17 particles with the inverse-cube repulsion 1/r³ in a periodic 2D cell

17 identical classical particles lie in a periodic cell of area 17, which is a square. They and their images interact by v(r) = 1/r³. Enclose e₀, the least value of the energy per particle e.

Bounds, including those on the frustration, are rounded outwards (lower ones down, upper ones up). Gaps come from the printed bounds.

The edges are 4.123, 4.123, and the wave exp(2πik·x) with indices (n₁ n₂) has k² = q/17, where q = n₁² + n₂². Take Ewald's split v = s + w with s = ∫ exp(−τr²) τ^(1/2) dτ/Γ(3/2) over τ > π, and let a hat denote the Fourier transform. Then e = b + ½ Σ s(r) + ½ Σ m ŵ(k). The first sum is over a particle's partners and images, averaged over particles, and the second over k ≠ 0, with m = |Σ exp(2πik·x)|²/289. The constant is b = [ŵ(0) − w(0)]/2 = 4.1888. Both sums are nonnegative, so e₀ ≥ 4.188.

A Bravais lattice fits if its reciprocal basis has integer indices with determinant ±17. The best found are:
basis | q | first three r (partners) | ½ Σ s | ½ Σ m ŵ | e, at most
(1 4) (4 −1) | 17, 17 | 1 (4), 1.414 (4), 2 (4) | 0.201 | 0.127 | 4.517
(3 −2) (4 3) | 13, 25 | 0.874 (2), 1.213 (2), 1.237 (2) | 0.3058 | 0.1765 | 4.672
(1 3) (5 −2) | 10, 29 | 0.767 (2), 1.306 (2), 1.475 (2) | 0.665 | 0.334 | 5.188
(1 2) (7 −3) | 5, 58 | 0.542 (2), 1.085 (2), 1.627 (2) | 3.838 | 1.294 | 9.33
The best of 304 numerical descents is lower by 0.013. A particle's nearest partners average 0.24 at 0.94, 0.94 at 0.96–0.98, 0.94 at 1.00–1.02, 0.47 at 1.03–1.04, 0.47 at 1.07 and 0.24 at 1.09, and its verified energy gives e₀ ≤ 4.504.

Following Delsarte and Yudin, move a function g(x) = Σ g_k cos(2πk·x)/17 from the first sum to the second. Both stay nonnegative if g lies below s summed over images and g_k ≥ −ŵ(k), and the bound rises by [g₀ − g(0)]/2. Linear programs find g, and Taylor bounds on boxes prove the inequality. Gaps are relative to the 0.315 between b and the upper bound. Unused waves have g_k = 0, so their ½ Σ m ŵ is dropped, which is listed for the best trial on the same scale. The relaxed (dual) optimum can give an unused wave an impossible m ≤ −0.002, and the first with k² < 5.5 is named.
q up to | waves | lower bound | gap | dropped | violated | seconds
5 | 20 | 4.255 | 79% | 38% | m(2 2) = −0.66 | 0.1
10 | 36 | 4.325 | 57% | 37% | m(3 2) = −0.18 | 0.1
18 | 60 | 4.375 | 41% | 16% | m(4 4) = −0.28 | 0.2
37 | 120 | 4.459 | 14% | under 0.1% | m(6 2) = −0.19 | 0.2
53 | 176 | 4.461 | 14% | under 0.1% | m(6 5) = −0.10 | 0.3
85 | 276 | 4.461 | 14% | under 0.1% | – | 0.3
So 4.461 ≤ e₀ ≤ 4.504.

Some waves of the best certificate, with m averaged over those related by symmetry (uncertified; 0 means zero within the solvers' tolerance):
indices | number | q | k | ŵ | ŵ + g_k | m, relaxed | m, trial
(1 0) | 4 | 1 | 0.243 | 5.24 | 5.98 | 0 | 0.0002
(1 1) | 4 | 2 | 0.343 | 3.40 | 3.95 | 0 | 5×10⁻⁶
(2 0) | 4 | 4 | 0.485 | 1.71 | 2.00 | 0 | 3×10⁻⁵
(2 1) | 8 | 5 | 0.542 | 1.26 | 1.45 | 0 | 0.00095
(2 2) | 4 | 8 | 0.686 | 0.549 | 0.548 | 0 | 0.0003
(3 0) | 4 | 9 | 0.728 | 0.423 | 0.402 | 0 | 1×10⁻⁵
(3 1) | 8 | 10 | 0.767 | 0.328 | 0.283 | 0 | 0.0014
(3 2) | 8 | 13 | 0.874 | 0.157 | 0.0783 | 0 | 0.021
(4 0) | 4 | 16 | 0.970 | 0.0778 | 0 | 0.10 | 0.20
(4 1) | 8 | 17 | 1.000 | 0.0618 | 0 | 0.098 | 0.034
(3 3) | 4 | 18 | 1.029 | 0.0492 | 0 | 0.18 | 0.13
(4 2) | 8 | 20 | 1.085 | 0.0314 | 0 | 0.34 | 0.36
(4 3) | 8 | 25 | 1.213 | 0.0105 | 0 | 0.073 | 0.013
(5 0) | 4 | 25 | 1.213 | 0.0105 | 0 | 0.27 | 0.039
(5 1) | 8 | 26 | 1.237 | 0.00842 | 0.00079 | 0 | 0.080
(5 2) | 8 | 29 | 1.306 | 0.00443 | 0.0098 | 0 | 0.054
Over all waves, and from unrounded values, the trial's ½ Σ (ŵ + g_k) m is 52% of the gap, with 16% from (3 2), and its pairs' s − g is the rest.

The infinite triangular crystal has e = 4.4464. This cell provably frustrates it, by between 0.014 and 0.058 per particle.